Three-index inequalities that P, Q and G leave violated

Example 1: the singlet Ge₃H₆ (SMILES [GeH3][Ge][GeH3]) with its Ge1–Ge2 and Ge2–Ge3 bonds stretched to 3.30 Å, in the valence orbitals of 6-31G

The singlet Ge₃H₆ (SMILES [GeH3][Ge][GeH3], with its heavy atoms numbered from the left), with its Ge1–Ge2 and Ge2–Ge3 bonds stretched from 2.47 to 3.30 Å. Its nuclei are fixed at these points, in Å:
Ge1 0.004 −0.692 −2.377
Ge2 0.002 1.597 0
Ge3 0.004 −0.692 2.377
H4 0.702 −2.027 −2.245
H5 0.521 −0.23 −3.729
H6 −1.388 −1.141 −2.775
H7 0.702 −2.027 2.245
H8 −1.388 −1.141 2.775
H9 0.521 −0.23 3.729
We keep 18 electrons in 18 localized RHF/6-31G valence orbitals, freeze 84 core electrons and leave out everything beyond the span of the intrinsic atomic orbitals (built on a minimal ANO-RCC basis). Filled in Hartree–Fock: 1 = σ(Ge1–Ge2), 2 = σ(Ge1–H4), 3 = σ(Ge1–H5), 4 = σ(Ge1–H6), 5 = s(Ge2), 6 = σ(Ge2–Ge3), 7 = σ(Ge3–H7), 8 = σ(Ge3–H8), 9 = σ(Ge3–H9). Empty: 10 = σ*(Ge1–Ge2), 11 = σ*(Ge1–H4), 12 = σ*(Ge1–H5), 13 = σ*(Ge1–H6), 14 = p(Ge2), 15 = σ*(Ge2–Ge3), 16 = σ*(Ge3–H7), 17 = σ*(Ge3–H8), 18 = σ*(Ge3–H9).

H is the Hamiltonian in these orbitals, defined by its integrals rounded to doubles, and E₀ is its lowest singlet energy, in this finite basis and not the continuum. Energies are in millihartree, measured from the Hartree–Fock energy, rounded to −6228.40646 hartree. Hartree–Fock means the solution that our iterations reach, which need not be the lowest. Bounds are proved, rounding errors included, and other numbers are only computed. The bounds are rounded outwards, and the windows between them come from the printed numbers. A solve can stop short of its optimum, usually by under 0.1 millihartree, so two solves of the same program can differ slightly.

A lower bound L comes from a semidefinite program that writes H − L as a sum of squares, plus terms that vanish at this electron number and spin. The P, Q and G conditions supply the squares O†O in which O is a sum of terms a_p a_q (P), of terms a†_p a†_q (Q), or of terms a†_p a_q and a constant (G). The T2′ condition supplies (C + u)†(C + u) + (C + v)(C + v)†, whose three-body parts cancel. Here C is a sum of cubic terms a†_p a_q a_r, and u and v are sums of single annihilators. The T1 condition supplies C†C + CC† with C a sum of terms a_p a_q a_r. For a singlet, T1 and T2′ each split by the spin of C, into a doublet and a quartet part. The quartet part of T2′ has no u or v, so it is plain T2. The dual program minimizes the energy over one- and two-electron density matrices that give the vanishing terms a zero mean and no allowed square a negative one. No real state need have these relaxed density matrices. A square's mean is a quadratic form in its coefficients, so each condition says that this form's matrix has no negative eigenvalue. To write it, we normal-order the terms with respect to Hartree–Fock, and count distinct products of spin-orbital operators as orthonormal.

An upper bound comes from a trial state, for which we try two or more choices of orbitals and starting point, suggested by a rough solve with the whole T2′ doublet, and keep the most promising. Apart from the bound, we compute the state's second-order perturbation correction, from a random sample of its terms if there are too many to sum.

A selected-CI trial state of about 500,000 determinants in localized orbitals gives E₀ ≤ −159.5, and second-order perturbation theory would lower its energy by 0.13. P, Q and G give E₀ ≥ −214.4, so the window between the bounds is 54.9 wide.

We show by hand that no state has the relaxed density matrices of P, Q and G. Any C that is cubic in creators and annihilators has {C†, C} = C†C + CC† ≥ 0, and this anticommutator is at most a two-electron operator. To find short C that violate it, we take the terms that weigh most in the lowest eigenvectors of the T1 and T2 matrices, up to 900 for each spin and symmetry, and run a beam search over sums of up to four of them. Here are a few, picked for both violation and variety, with their coefficients rounded to integers. Spin orbitals are written as an orbital's number and a spin, n is a†a, and means are in thousandths. Everything is real, so ⟨{B†, A}⟩ = ⟨{A†, B}⟩.

Inequality 1 is of type T1, on 8 = σ(Ge3–H8), 14 = p(Ge2) and 17 = σ*(Ge3–H8).
Let C = a17↑ a14↑ a8↑.
{C†, C} = 1 − n8↑ − n14↑ − n17↑ + n8↑ n14↑ + n8↑ n17↑ + n14↑ n17↑
operator | trial state | relaxed
n8↑ | 984.9 | 977.3
n14↑ | 16.6 | 68.4
n17↑ | 13.8 | 19.5
n8↑ n14↑ | 16.2 | 54.4
n8↑ n17↑ | 1.7 | 1.3
n14↑ n17↑ | 0.3 | 6.2
At the relaxed density matrices:
⟨{C†, C}⟩ = 1000 − 977.3 − 68.4 − 19.5 + 54.4 + 1.3 + 6.2 = −3.3
That is negative, where the trial state gives 2.9. Imposing T1 on this triple of orbitals, with every choice of spins, raises the lower bound by 0.03.

Inequality 2 is of type T2, on 9 = σ(Ge3–H9) and 14 = p(Ge2).
Let C = a†9↓ a14↑ a9↑.
{C†, C} = n9↓ + n9↑ n14↑ − n9↑ n9↓ − n9↓ n14↑
operator | trial state | relaxed
n9↓ | 985.0 | 977.8
n9↑ n14↑ | 16.3 | 53.8
n9↑ n9↓ | 982.1 | 974.0
n9↓ n14↑ | 16.4 | 60.7
At the relaxed density matrices:
⟨{C†, C}⟩ = 977.8 + 53.8 − 974.0 − 60.7 = −3.1
That is negative, where the trial state gives 2.8. Imposing T2′ on this triple of orbitals, with every choice of spins and any u and v, raises the lower bound by 0.03.

Inequality 3 is of type T1, on 5 = s(Ge2), 14 = p(Ge2) and 15 = σ*(Ge2–Ge3).
Let A = a14↑ a5↑ a14↓ and B = a15↑ a5↑ a15↓.
{A†, A} = 1 − n5↑ − n14↑ − n14↓ + n5↑ n14↑ + n5↑ n14↓ + n14↑ n14↓
{B†, B} = 1 − n5↑ − n15↑ − n15↓ + n5↑ n15↑ + n5↑ n15↓ + n15↑ n15↓
{A†, B} = a†14↑ a†14↓ a15↓ a15↑
operator | trial state | relaxed
n5↑ | 975.4 | 952.7
n14↑ | 16.6 | 68.4
n14↓ | 16.6 | 68.4
n5↑ n14↑ | 1.2 | 34.6
n5↑ n14↓ | 1.3 | 29.4
n14↑ n14↓ | 15.8 | 22.6
a†14↑ a†14↓ a15↓ a15↑ | 8.6 | 14.4
n15↑ | 65.9 | 76.0
n15↓ | 65.9 | 76.0
n5↑ n15↑ | 60.0 | 48.4
n5↑ n15↓ | 60.3 | 48.3
n15↑ n15↓ | 58.7 | 68.7
At the relaxed density matrices:
⟨{A†, A}⟩ = 1000 − 952.7 − 68.4 − 68.4 + 34.6 + 29.4 + 22.6 = −2.9
⟨{B†, B}⟩ = 1000 − 952.7 − 76.0 − 76.0 + 48.4 + 48.3 + 68.7 = 60.7
⟨{A†, B}⟩ = 14.4
Take C = 3A − B. Then ⟨{C†, C}⟩ = −9·2.9 + 60.7 − 6·14.4 = −51.8.
That is negative, where the trial state gives 107.5. Imposing T1 on these triples of orbitals, with every choice of spins, raises the lower bound by 0.10.

Inequality 4 is of type T1, on 1 = σ(Ge1–Ge2), 5 = s(Ge2), 10 = σ*(Ge1–Ge2) and 14 = p(Ge2).
Let A = a10↑ a5↑ a14↓ and B = a14↑ a5↑ a1↓.
{A†, A} = 1 − n5↑ − n10↑ − n14↓ + n5↑ n10↑ + n5↑ n14↓ + n10↑ n14↓
{B†, B} = 1 − n5↑ − n14↑ − n1↓ + n5↑ n14↑ + n1↓ n5↑ + n1↓ n14↑
{A†, B} = a†10↑ a†14↓ a1↓ a14↑
operator | trial state | relaxed
n5↑ | 975.4 | 952.7
n10↑ | 65.9 | 76.0
n14↓ | 16.6 | 68.4
n5↑ n10↑ | 60.0 | 48.4
n5↑ n14↓ | 1.3 | 29.4
n10↑ n14↓ | 1.2 | 18.6
a†10↑ a†14↓ a1↓ a14↑ | 0.0 | 14.8
n14↑ | 16.6 | 68.4
n1↓ | 941.4 | 921.6
n5↑ n14↑ | 1.2 | 34.6
n1↓ n5↑ | 920.1 | 896.1
n1↓ n14↑ | 15.2 | 48.7
At the relaxed density matrices:
⟨{A†, A}⟩ = 1000 − 952.7 − 76.0 − 68.4 + 48.4 + 29.4 + 18.6 = −0.7
⟨{B†, B}⟩ = 1000 − 952.7 − 68.4 − 921.6 + 34.6 + 896.1 + 48.7 = 36.7
⟨{A†, B}⟩ = 14.8
Take C = 2A − B. Then ⟨{C†, C}⟩ = −4·0.7 + 36.7 − 4·14.8 = −25.3.
That is negative, where the trial state gives 21.5. Imposing T1 on these triples of orbitals, with every choice of spins, raises the lower bound by 0.33.

Inequality 5 is of type T1, on 3 = σ(Ge1–H5), 4 = σ(Ge1–H6), 13 = σ*(Ge1–H6) and 14 = p(Ge2).
Let A = a14↑ a13↑ a4↑ and B = a14↑ a13↑ a3↑.
{A†, A} = 1 − n4↑ − n13↑ − n14↑ + n4↑ n13↑ + n4↑ n14↑ + n13↑ n14↑
{B†, B} = 1 − n3↑ − n13↑ − n14↑ + n3↑ n13↑ + n3↑ n14↑ + n13↑ n14↑
{A†, B} = −a†4↑ a3↑ + n13↑ a†4↑ a3↑ + n14↑ a†4↑ a3↑
operator | trial state | relaxed
n4↑ | 984.9 | 977.3
n13↑ | 13.8 | 19.5
n14↑ | 16.6 | 68.4
n4↑ n13↑ | 1.7 | 1.3
n4↑ n14↑ | 16.2 | 54.4
n13↑ n14↑ | 0.3 | 6.2
a†4↑ a3↑ | 1.6 | 1.2
n13↑ a†4↑ a3↑ | 1.5 | 1.6
n14↑ a†4↑ a3↑ | 0.1 | 3.2
n3↑ | 985.0 | 977.8
n3↑ n13↑ | 13.0 | 10.8
n3↑ n14↑ | 16.3 | 53.9
At the relaxed density matrices:
⟨{A†, A}⟩ = 1000 − 977.3 − 19.5 − 68.4 + 1.3 + 54.4 + 6.2 = −3.3
⟨{B†, B}⟩ = 1000 − 977.8 − 19.5 − 68.4 + 10.8 + 53.9 + 6.2 = 5.2
⟨{A†, B}⟩ = −1.2 + 1.6 + 3.2 = 3.6
Take C = 2A − B. Then ⟨{C†, C}⟩ = −4·3.3 + 5.2 − 4·3.6 = −22.4.
That is negative, where the trial state gives 25.8. Imposing T1 on these triples of orbitals, with every choice of spins, raises the lower bound by 0.04.

Inequality 6 is of type T2, on 1 = σ(Ge1–Ge2), 5 = s(Ge2), 10 = σ*(Ge1–Ge2) and 14 = p(Ge2).
Let A = a†1↓ a14↓ a5↑, B = a†10↑ a14↑ a5↑ and D = a†5↓ a14↓ a1↑.
{A†, A} = n1↓ − n1↓ n5↑ + n5↑ n14↓ − n1↓ n14↓
{B†, B} = n10↑ − n5↑ n10↑ + n5↑ n14↑ − n10↑ n14↑
{D†, D} = n5↓ − n1↑ n5↓ + n1↑ n14↓ − n5↓ n14↓
{A†, B} = a†10↑ a†14↓ a1↓ a14↑
{A†, D} = −a†5↑ a†5↓ a1↓ a1↑
{B†, D} = 0
operator | trial state | relaxed
n1↓ | 941.41 | 921.62
n1↓ n5↑ | 920.13 | 896.07
n5↑ n14↓ | 1.28 | 29.39
n1↓ n14↓ | 15.23 | 49.48
a†10↑ a†14↓ a1↓ a14↑ | 0.00 | 14.75
a†5↑ a†5↓ a1↓ a1↑ | 11.37 | 16.83
n10↑ | 65.88 | 75.98
n5↑ n10↑ | 60.04 | 48.39
n5↑ n14↑ | 1.16 | 34.62
n10↑ n14↑ | 1.17 | 20.31
n5↓ | 975.41 | 952.72
n1↑ n5↓ | 920.13 | 896.07
n1↑ n14↓ | 15.24 | 48.66
n5↓ n14↓ | 1.16 | 34.62
At the relaxed density matrices:
⟨{A†, A}⟩ = 921.62 − 896.07 + 29.39 − 49.48 = 5.46
⟨{B†, B}⟩ = 75.98 − 48.39 + 34.62 − 20.31 = 41.90
⟨{D†, D}⟩ = 952.72 − 896.07 + 48.66 − 34.62 = 70.69
⟨{A†, B}⟩ = 14.75
⟨{A†, D}⟩ = −16.83
Take C = 4A − B + D. Then ⟨{C†, C}⟩ = 16·5.46 + 41.90 + 70.69 − 8·14.75 − 8·16.83 = −52.69.
That is negative, where the trial state gives 101.51. Imposing T2′ on these triples of orbitals, with every choice of spins and any u and v, raises the lower bound by 0.06.

Inequality 7 is of type T1, on 1 = σ(Ge1–Ge2), 5 = s(Ge2), 6 = σ(Ge2–Ge3), 14 = p(Ge2) and 15 = σ*(Ge2–Ge3).
Let A = a15↑ a5↑ a14↓, B = a14↑ a5↑ a15↓, D = a14↑ a5↑ a6↓ and F = a15↑ a1↑ a14↓.
{A†, A} = 1 − n5↑ − n15↑ − n14↓ + n5↑ n15↑ + n5↑ n14↓ + n14↓ n15↑
{B†, B} = 1 − n5↑ − n14↑ − n15↓ + n5↑ n14↑ + n5↑ n15↓ + n14↑ n15↓
{D†, D} = 1 − n5↑ − n14↑ − n6↓ + n5↑ n14↑ + n5↑ n6↓ + n6↓ n14↑
{F†, F} = 1 − n1↑ − n15↑ − n14↓ + n1↑ n15↑ + n1↑ n14↓ + n14↓ n15↑
{A†, B} = a†15↑ a†14↓ a15↓ a14↑
{A†, D} = a†15↑ a†14↓ a6↓ a14↑
{A†, F} = −a†5↑ a1↑ + n15↑ a†5↑ a1↑ + n14↓ a†5↑ a1↑
{B†, D} = −a†15↓ a6↓ + n5↑ a†15↓ a6↓ + n14↑ a†15↓ a6↓
{B†, F} = 0
{D†, F} = 0
operator | trial state | relaxed
n5↑ | 975.41 | 952.72
n15↑ | 65.88 | 75.98
n14↓ | 16.63 | 68.41
n5↑ n15↑ | 60.04 | 48.39
n5↑ n14↓ | 1.28 | 29.39
n14↓ n15↑ | 1.17 | 18.56
a†15↑ a†14↓ a15↓ a14↑ | 0.00 | −1.74
a†15↑ a†14↓ a6↓ a14↑ | 0.00 | −14.75
a†5↑ a1↑ | 11.64 | 16.71
n15↑ a†5↑ a1↑ | 0.45 | −1.41
n14↓ a†5↑ a1↑ | −0.03 | 5.24
n14↑ | 16.63 | 68.41
n15↓ | 65.88 | 75.98
n5↑ n14↑ | 1.16 | 34.62
n5↑ n15↓ | 60.35 | 48.29
n14↑ n15↓ | 1.17 | 18.56
a†15↓ a6↓ | 11.53 | −2.47
n5↑ a†15↓ a6↓ | 10.31 | −5.74
n14↑ a†15↓ a6↓ | 0.23 | −10.61
n6↓ | 941.41 | 921.62
n5↑ n6↓ | 920.13 | 896.07
n6↓ n14↑ | 15.24 | 48.65
n1↑ | 941.41 | 921.62
n1↑ n15↑ | 60.89 | 59.42
n1↑ n14↓ | 15.24 | 48.66
At the relaxed density matrices:
⟨{A†, A}⟩ = 1000 − 952.72 − 75.98 − 68.41 + 48.39 + 29.39 + 18.56 = −0.77
⟨{B†, B}⟩ = 1000 − 952.72 − 68.41 − 75.98 + 34.62 + 48.29 + 18.56 = 4.36
⟨{D†, D}⟩ = 1000 − 952.72 − 68.41 − 921.62 + 34.62 + 896.07 + 48.65 = 36.59
⟨{F†, F}⟩ = 1000 − 921.62 − 75.98 − 68.41 + 59.42 + 48.66 + 18.56 = 60.63
⟨{A†, B}⟩ = −1.74
⟨{A†, D}⟩ = −14.75
⟨{A†, F}⟩ = −16.71 − 1.41 + 5.24 = −12.88
⟨{B†, D}⟩ = 2.47 − 5.74 − 10.61 = −13.88
Take C = 4A + 2B + 2D + F. Then ⟨{C†, C}⟩ = −16·0.77 + 4·4.36 + 4·36.59 + 60.63 − 16·1.74 − 16·14.75 − 8·12.88 − 8·13.88 = −265.81.
That is negative, where the trial state gives 60.18. Imposing T1 on these triples of orbitals, with every choice of spins, raises the lower bound by 0.42.

Now we try longer operators. For each condition below we find the lowest eigenvector of its whole matrix at the relaxed density matrices of P, Q and G. We rank its cubic terms by their squared coefficient times their diagonal element's height above that eigenvalue. We take the highest, with every choice of spins on the same orbitals, and impose the condition on those alone, with any u and v for T2′. The eigenvalues are those of that smaller matrix, in thousandths. A negative eigenvalue is a violation, and any above −0.05 is shown as 0.

T1 doublet:
cubic terms | lowest eigenvalue | fifth | E₀ ≥ | gain
14 | −4.0 | 0 | −214.4 | 0.0
36 | −14.1 | −1.4 | −214.0 | 0.4
136 | −24.3 | −7.6 | −212.5 | 1.9
406 | −28.2 | −15.7 | −207.1 | 7.3
1938 (all) | −29.6 | −24.1 | −181.2 | 33.2

T2 quartet:
cubic terms | lowest eigenvalue | fifth | E₀ ≥ | gain
10 | 0 | 0 | −214.4 | 0.0
30 | −12.0 | −4.1 | −213.6 | 0.8
100 | −17.8 | −8.4 | −212.2 | 2.2
300 | −20.9 | −11.7 | −210.3 | 4.1
1000 | −22.8 | −14.8 | −198.9 | 15.5
2754 (all) | −23.1 | −19.8 | −184.2 | 30.2

T2′ doublet:
cubic terms | lowest eigenvalue | fifth | E₀ ≥ | gain
16 | −2.9 | 0 | −214.4 | 0.0
46 | −19.3 | −2.4 | −212.7 | 1.7
170 | −38.6 | −14.9 | −203.6 | 10.8
465 | −51.3 | −23.8 | −193.2 | 21.2
1496 | −60.2 | −34.0 | −178.9 | 35.5
5832 (all) | −64.5 | −52.9 | −161.0 | 53.4

Example 2: trisilane with its Si2–H7 and Si2–H8 bonds stretched to 3.10 Å, in the valence orbitals of 6-31G

The definitions and methods carry over from above, with every symbol now referring to this example.

Trisilane (H₈Si₃, SMILES [SiH3][SiH2][SiH3], with its heavy atoms numbered from the left), with its Si2–H7 and Si2–H8 bonds stretched from 1.47 to 3.10 Å. Its nuclei are fixed at these points, in Å:
Si1 1.964 0 −0.432
Si2 0 0 0.793
Si3 −1.964 0 −0.432
H4 2.054 −1.173 −1.306
H5 2.054 1.173 −1.306
H6 3.183 0 0.38
H7 0 −2.423 2.727
H8 0 2.423 2.727
H9 −2.054 1.173 −1.306
H10 −2.054 −1.173 −1.306
H11 −3.183 0 0.38
We keep 20 electrons in 20 localized RHF/6-31G valence orbitals, freeze 30 core electrons and leave out everything beyond the span of the intrinsic atomic orbitals (built on a minimal ANO-RCC basis). Filled in Hartree–Fock: 1 = σ(Si1–Si2), 2 = σ(Si1–H4), 3 = σ(Si1–H5), 4 = σ(Si1–H6), 5 = σ(Si2–Si3), 6 = σ(Si2–H7), 7 = σ(Si2–H8), 8 = σ(Si3–H9), 9 = σ(Si3–H10), 10 = σ(Si3–H11). Empty: 11 = σ*(Si1–Si2), 12 = σ*(Si1–H4), 13 = σ*(Si1–H5), 14 = σ*(Si1–H6), 15 = σ*(Si2–Si3), 16 = σ*(Si2–H7), 17 = σ*(Si2–H8), 18 = σ*(Si3–H9), 19 = σ*(Si3–H10), 20 = σ*(Si3–H11).

Energies are in millihartree, measured from the Hartree–Fock energy, rounded to −870.91653 hartree.

A selected-CI trial state of about 1 million determinants in localized orbitals gives E₀ ≤ −268.6, and second-order perturbation theory would lower its energy by 0.72. P, Q and G give E₀ ≥ −348.1, so the window between the bounds is 79.5 wide.

Inequality 1 is of type T1, on 4 = σ(Si1–H6), 6 = σ(Si2–H7) and 14 = σ*(Si1–H6).
Let C = a14↑ a6↑ a4↑.
{C†, C} = 1 − n4↑ − n6↑ − n14↑ + n4↑ n6↑ + n4↑ n14↑ + n6↑ n14↑
operator | trial state | relaxed
n4↑ | 986.72 | 980.45
n6↑ | 796.50 | 791.94
n14↑ | 13.76 | 19.85
n4↑ n6↑ | 785.87 | 776.72
n4↑ n14↑ | 2.21 | 1.67
n6↑ n14↑ | 10.72 | 12.77
At the relaxed density matrices:
⟨{C†, C}⟩ = 1000 − 980.45 − 791.94 − 19.85 + 776.72 + 1.67 + 12.77 = −1.08
That is negative, where the trial state gives 1.82. Imposing T1 on this triple of orbitals, with every choice of spins, raises the lower bound by less than 0.01.

Inequality 2 is of type T1, on 5 = σ(Si2–Si3), 15 = σ*(Si2–Si3) and 17 = σ*(Si2–H8).
Let C = a17↑ a15↑ a5↑.
{C†, C} = 1 − n5↑ − n15↑ − n17↑ + n5↑ n15↑ + n5↑ n17↑ + n15↑ n17↑
operator | trial state | relaxed
n5↑ | 986.72 | 973.57
n15↑ | 22.33 | 35.80
n17↑ | 191.05 | 196.04
n5↑ n15↑ | 13.44 | 12.39
n5↑ n17↑ | 187.54 | 180.87
n15↑ n17↑ | 3.32 | 11.13
At the relaxed density matrices:
⟨{C†, C}⟩ = 1000 − 973.57 − 35.80 − 196.04 + 12.39 + 180.87 + 11.13 = −1.02
That is negative, where the trial state gives 4.20. Imposing T1 on this triple of orbitals, with every choice of spins, raises the lower bound by less than 0.01.

Inequality 3 is of type T1, on 2 = σ(Si1–H4), 6 = σ(Si2–H7), 12 = σ*(Si1–H4) and 17 = σ*(Si2–H8).
Let A = a6↑ a2↑ a12↓ and B = a6↑ a2↑ a17↓.
{A†, A} = 1 − n2↑ − n6↑ − n12↓ + n2↑ n6↑ + n2↑ n12↓ + n6↑ n12↓
{B†, B} = 1 − n2↑ − n6↑ − n17↓ + n2↑ n6↑ + n2↑ n17↓ + n6↑ n17↓
{A†, B} = −a†12↓ a17↓ + n2↑ a†12↓ a17↓ + n6↑ a†12↓ a17↓
operator | trial state | relaxed
n2↑ | 986.49 | 979.71
n6↑ | 796.50 | 791.94
n12↓ | 14.96 | 21.47
n2↑ n6↑ | 785.68 | 776.78
n2↑ n12↓ | 3.66 | 3.22
n6↑ n12↓ | 11.85 | 14.00
a†12↓ a17↓ | −18.97 | −22.28
n2↑ a†12↓ a17↓ | −17.94 | −20.04
n6↑ a†12↓ a17↓ | −15.34 | −18.40
n17↓ | 191.05 | 196.04
n2↑ n17↓ | 188.23 | 188.54
n6↑ n17↓ | 153.36 | 162.22
At the relaxed density matrices:
⟨{A†, A}⟩ = 1000 − 979.71 − 791.94 − 21.47 + 776.78 + 3.22 + 14.00 = 0.88
⟨{B†, B}⟩ = 1000 − 979.71 − 791.94 − 196.04 + 776.78 + 188.54 + 162.22 = 159.85
⟨{A†, B}⟩ = 22.28 − 20.04 − 18.40 = −16.16
Take C = 8A + B. Then ⟨{C†, C}⟩ = 64·0.88 + 159.85 − 16·16.16 = −42.39.
That is negative, where the trial state gives 131.63. Imposing T1 on these triples of orbitals, with every choice of spins, raises the lower bound by less than 0.01.

Inequality 4 is of type T1, on 1 = σ(Si1–Si2), 5 = σ(Si2–Si3), 11 = σ*(Si1–Si2) and 16 = σ*(Si2–H7).
Let A = a16↑ a11↑ a1↑ and B = a16↑ a11↑ a5↑.
{A†, A} = 1 − n1↑ − n11↑ − n16↑ + n1↑ n11↑ + n1↑ n16↑ + n11↑ n16↑
{B†, B} = 1 − n5↑ − n11↑ − n16↑ + n5↑ n11↑ + n5↑ n16↑ + n11↑ n16↑
{A†, B} = −a†1↑ a5↑ + n11↑ a†1↑ a5↑ + n16↑ a†1↑ a5↑
operator | trial state | relaxed
n1↑ | 986.7 | 973.6
n11↑ | 22.3 | 35.8
n16↑ | 191.0 | 196.0
n1↑ n11↑ | 13.4 | 12.4
n1↑ n16↑ | 187.5 | 180.9
n11↑ n16↑ | 3.3 | 11.1
a†1↑ a5↑ | 2.9 | 3.1
n11↑ a†1↑ a5↑ | 1.5 | 1.8
n16↑ a†1↑ a5↑ | 0.2 | −1.7
n5↑ | 986.7 | 973.6
n5↑ n11↑ | 20.8 | 22.8
n5↑ n16↑ | 187.5 | 180.9
At the relaxed density matrices:
⟨{A†, A}⟩ = 1000 − 973.6 − 35.8 − 196.0 + 12.4 + 180.9 + 11.1 = −1.0
⟨{B†, B}⟩ = 1000 − 973.6 − 35.8 − 196.0 + 22.8 + 180.9 + 11.1 = 9.4
⟨{A†, B}⟩ = −3.1 + 1.8 − 1.7 = −3.0
Take C = 3A + B. Then ⟨{C†, C}⟩ = −9·1.0 + 9.4 − 6·3.0 = −17.6.
That is negative, where the trial state gives 42.2. Imposing T1 on these triples of orbitals, with every choice of spins, raises the lower bound by less than 0.01.

Inequality 5 is of type T2, on 1 = σ(Si1–Si2), 4 = σ(Si1–H6), 6 = σ(Si2–H7), 11 = σ*(Si1–Si2), 14 = σ*(Si1–H6) and 16 = σ*(Si2–H7).
Let A = a†1↓ a11↑ a1↑, B = a†4↓ a14↑ a1↑ and D = a†6↓ a16↑ a1↑.
{A†, A} = n1↓ + n1↑ n11↑ − n1↑ n1↓ − n1↓ n11↑
{B†, B} = n4↓ + n1↑ n14↑ − n1↑ n4↓ − n4↓ n14↑
{D†, D} = n6↓ + n1↑ n16↑ − n1↑ n6↓ − n6↓ n16↑
{A†, B} = −a†11↑ a†4↓ a1↓ a14↑
{A†, D} = −a†11↑ a†6↓ a1↓ a16↑
{B†, D} = −a†14↑ a†6↓ a4↓ a16↑
operator | trial state | relaxed
n1↓ | 986.72 | 973.57
n1↑ n11↑ | 13.44 | 12.39
n1↑ n1↓ | 980.69 | 969.24
n1↓ n11↑ | 14.76 | 15.42
a†11↑ a†4↓ a1↓ a14↑ | −2.01 | −4.46
a†11↑ a†6↓ a1↓ a16↑ | 7.15 | 14.51
n4↓ | 986.72 | 980.45
n1↑ n14↑ | 13.02 | 10.43
n1↑ n4↓ | 974.06 | 963.77
n4↓ n14↑ | 2.23 | 1.65
a†14↑ a†6↓ a4↓ a16↑ | −0.07 | −1.23
n6↓ | 796.50 | 791.94
n1↑ n16↑ | 187.54 | 180.87
n1↑ n6↓ | 786.81 | 780.10
n6↓ n16↑ | 11.82 | 8.39
At the relaxed density matrices:
⟨{A†, A}⟩ = 973.57 + 12.39 − 969.24 − 15.42 = 1.30
⟨{B†, B}⟩ = 980.45 + 10.43 − 963.77 − 1.65 = 25.46
⟨{D†, D}⟩ = 791.94 + 180.87 − 780.10 − 8.39 = 184.32
⟨{A†, B}⟩ = 4.46
⟨{A†, D}⟩ = −14.51
⟨{B†, D}⟩ = 1.23
Take C = 10A − 2B + D. Then ⟨{C†, C}⟩ = 100·1.30 + 4·25.46 + 184.32 − 40·4.46 − 20·14.51 − 4·1.23 = −57.36.
That is negative, where the trial state gives 526.53. Imposing T2′ on these triples of orbitals, with every choice of spins and any u and v, raises the lower bound by less than 0.01.

Inequality 6 is of type T1, on 7 = σ(Si2–H8), 8 = σ(Si3–H9), 16 = σ*(Si2–H7) and 18 = σ*(Si3–H9).
Let A = a18↑ a7↑ a8↓, B = a18↑ a16↑ a8↓ and D = a16↑ a7↑ a8↓.
{A†, A} = 1 − n7↑ − n18↑ − n8↓ + n7↑ n18↑ + n7↑ n8↓ + n8↓ n18↑
{B†, B} = 1 − n16↑ − n18↑ − n8↓ + n16↑ n18↑ + n8↓ n16↑ + n8↓ n18↑
{D†, D} = 1 − n7↑ − n16↑ − n8↓ + n7↑ n16↑ + n7↑ n8↓ + n8↓ n16↑
{A†, B} = −a†7↑ a16↑ + n18↑ a†7↑ a16↑ + n8↓ a†7↑ a16↑
{A†, D} = −a†18↑ a16↑ + n7↑ a†18↑ a16↑ + n8↓ a†18↑ a16↑
{B†, D} = a†18↑ a7↑ − n16↑ a†18↑ a7↑ − n8↓ a†18↑ a7↑
operator | trial state | relaxed
n7↑ | 796.50 | 791.94
n18↑ | 14.96 | 21.47
n8↓ | 986.49 | 979.71
n7↑ n18↑ | 11.78 | 13.94
n7↑ n8↓ | 785.72 | 777.03
n8↓ n18↑ | 3.66 | 3.22
a†7↑ a16↑ | −17.32 | −10.54
n18↑ a†7↑ a16↑ | −0.20 | 0.24
n8↓ a†7↑ a16↑ | −17.08 | −9.95
a†18↑ a16↑ | −18.97 | −22.28
n7↑ a†18↑ a16↑ | −14.79 | −18.94
n8↓ a†18↑ a16↑ | −17.94 | −20.04
n16↑ | 191.04 | 196.04
n16↑ n18↑ | 2.45 | 6.30
n8↓ n16↑ | 188.23 | 188.54
a†18↑ a7↑ | 2.54 | 3.27
n16↑ a†18↑ a7↑ | 0.39 | 1.44
n8↓ a†18↑ a7↑ | 2.54 | 3.23
n7↑ n16↑ | 147.61 | 160.62
At the relaxed density matrices:
⟨{A†, A}⟩ = 1000 − 791.94 − 21.47 − 979.71 + 13.94 + 777.03 + 3.22 = 1.07
⟨{B†, B}⟩ = 1000 − 196.04 − 21.47 − 979.71 + 6.30 + 188.54 + 3.22 = 0.84
⟨{D†, D}⟩ = 1000 − 791.94 − 196.04 − 979.71 + 160.62 + 777.03 + 188.54 = 158.50
⟨{A†, B}⟩ = 10.54 + 0.24 − 9.95 = 0.83
⟨{A†, D}⟩ = 22.28 − 18.94 − 20.04 = −16.70
⟨{B†, D}⟩ = 3.27 − 1.44 − 3.23 = −1.40
Take C = 8A − 3B + D. Then ⟨{C†, C}⟩ = 64·1.07 + 9·0.84 + 158.50 − 48·0.83 − 16·16.70 + 6·1.40 = −64.10.
That is negative, where the trial state gives 149.88. Imposing T1 on these triples of orbitals, with every choice of spins, raises the lower bound by less than 0.01.

Inequality 7 is of type T2, on 6 = σ(Si2–H7), 7 = σ(Si2–H8), 16 = σ*(Si2–H7) and 17 = σ*(Si2–H8).
Let A = a†17↓ a16↓ a6↑, B = a†17↑ a16↑ a6↑, D = a†7↑ a16↑ a6↑ and F = a†7↓ a16↓ a16↑.
{A†, A} = n17↓ + n6↑ n16↓ − n6↑ n17↓ − n16↓ n17↓
{B†, B} = n17↑ + n6↑ n16↑ − n6↑ n17↑ − n16↑ n17↑
{D†, D} = n7↑ − n6↑ n7↑ + n6↑ n16↑ − n7↑ n16↑
{F†, F} = n7↓ − n7↓ n16↑ + n16↑ n16↓ − n7↓ n16↓
{A†, B} = a†17↑ a†16↓ a17↓ a16↑
{A†, D} = a†7↑ a†16↓ a17↓ a16↑
{A†, F} = −a†6↑ a†7↓ a17↓ a16↑
{B†, D} = a†7↑ a17↑ − n6↑ a†7↑ a17↑ − n16↑ a†7↑ a17↑
{B†, F} = −a†6↑ a†7↓ a16↓ a17↑
{D†, F} = −a†6↑ a†7↓ a16↓ a7↑
operator | trial state | relaxed
n17↓ | 191.05 | 196.04
n6↑ n16↓ | 11.82 | 8.39
n6↑ n17↓ | 153.36 | 162.22
n16↓ n17↓ | 32.65 | 33.07
a†17↑ a†16↓ a17↓ a16↑ | 6.52 | 0.37
a†7↑ a†16↓ a17↓ a16↑ | −4.26 | −11.51
a†6↑ a†7↓ a17↓ a16↑ | −36.15 | −47.44
n17↑ | 191.05 | 196.04
n6↑ n16↑ | 12.11 | 8.93
n6↑ n17↑ | 147.61 | 160.62
n16↑ n17↑ | 32.65 | 33.07
a†7↑ a17↑ | 15.08 | 11.46
n6↑ a†7↑ a17↑ | 11.07 | 10.52
n16↑ a†7↑ a17↑ | 4.04 | 6.05
a†6↑ a†7↓ a16↓ a17↑ | −56.64 | −59.14
n7↑ | 796.50 | 791.94
n6↑ n7↑ | 629.92 | 617.01
n7↑ n16↑ | 147.61 | 160.62
a†6↑ a†7↓ a16↓ a7↑ | 2.16 | −1.83
n7↓ | 796.50 | 791.94
n7↓ n16↑ | 153.36 | 162.22
n16↑ n16↓ | 163.76 | 173.54
n7↓ n16↓ | 147.61 | 160.62
At the relaxed density matrices:
⟨{A†, A}⟩ = 196.04 + 8.39 − 162.22 − 33.07 = 9.14
⟨{B†, B}⟩ = 196.04 + 8.93 − 160.62 − 33.07 = 11.28
⟨{D†, D}⟩ = 791.94 − 617.01 + 8.93 − 160.62 = 23.24
⟨{F†, F}⟩ = 791.94 − 162.22 + 173.54 − 160.62 = 642.64
⟨{A†, B}⟩ = 0.37
⟨{A†, D}⟩ = −11.51
⟨{A†, F}⟩ = 47.44
⟨{B†, D}⟩ = 11.46 − 10.52 − 6.05 = −5.11
⟨{B†, F}⟩ = 59.14
⟨{D†, F}⟩ = 1.83
Take C = 6A + 4B + 3D − F. Then ⟨{C†, C}⟩ = 36·9.14 + 16·11.28 + 9·23.24 + 642.64 + 48·0.37 − 36·11.51 − 12·47.44 − 24·5.11 − 8·59.14 − 6·1.83 = −211.30.
That is negative, where the trial state gives 1197.29. Imposing T2′ on these triples of orbitals, with every choice of spins and any u and v, raises the lower bound by 0.03.

Now we try longer operators.

T1 doublet:
cubic terms | lowest eigenvalue | fifth | E₀ ≥ | gain
16 | −21.5 | 0 | −347.7 | 0.4
50 | −30.3 | 0 | −347.4 | 0.7
156 | −36.8 | −8.4 | −346.7 | 1.4
416 | −40.2 | −12.9 | −344.6 | 3.5
1294 | −41.7 | −18.1 | −333.5 | 14.6
2660 (all) | −41.8 | −21.4 | −304.0 | 44.1

T2 quartet:
cubic terms | lowest eigenvalue | fifth | E₀ ≥ | gain
10 | −13.2 | 0 | −348.0 | 0.1
30 | −23.1 | 0 | −347.6 | 0.5
100 | −28.7 | −0.6 | −347.4 | 0.7
300 | −32.3 | −6.7 | −346.7 | 1.4
1000 | −33.9 | −12.8 | −343.0 | 5.1
3800 (all) | −34.2 | −18.5 | −310.9 | 37.2

T2′ doublet:
cubic terms | lowest eigenvalue | fifth | E₀ ≥ | gain
14 | −16.8 | 0 | −348.0 | 0.1
34 | −32.8 | 0 | −347.6 | 0.5
136 | −54.9 | −16.6 | −346.5 | 1.6
462 | −69.2 | −27.8 | −340.3 | 7.8
1569 | −82.8 | −46.0 | −318.0 | 30.1
4290 | −90.1 | −58.1 | −289.1 | 59.0
8000 (all) | −91.6 | −63.7 | −272.4 | 75.7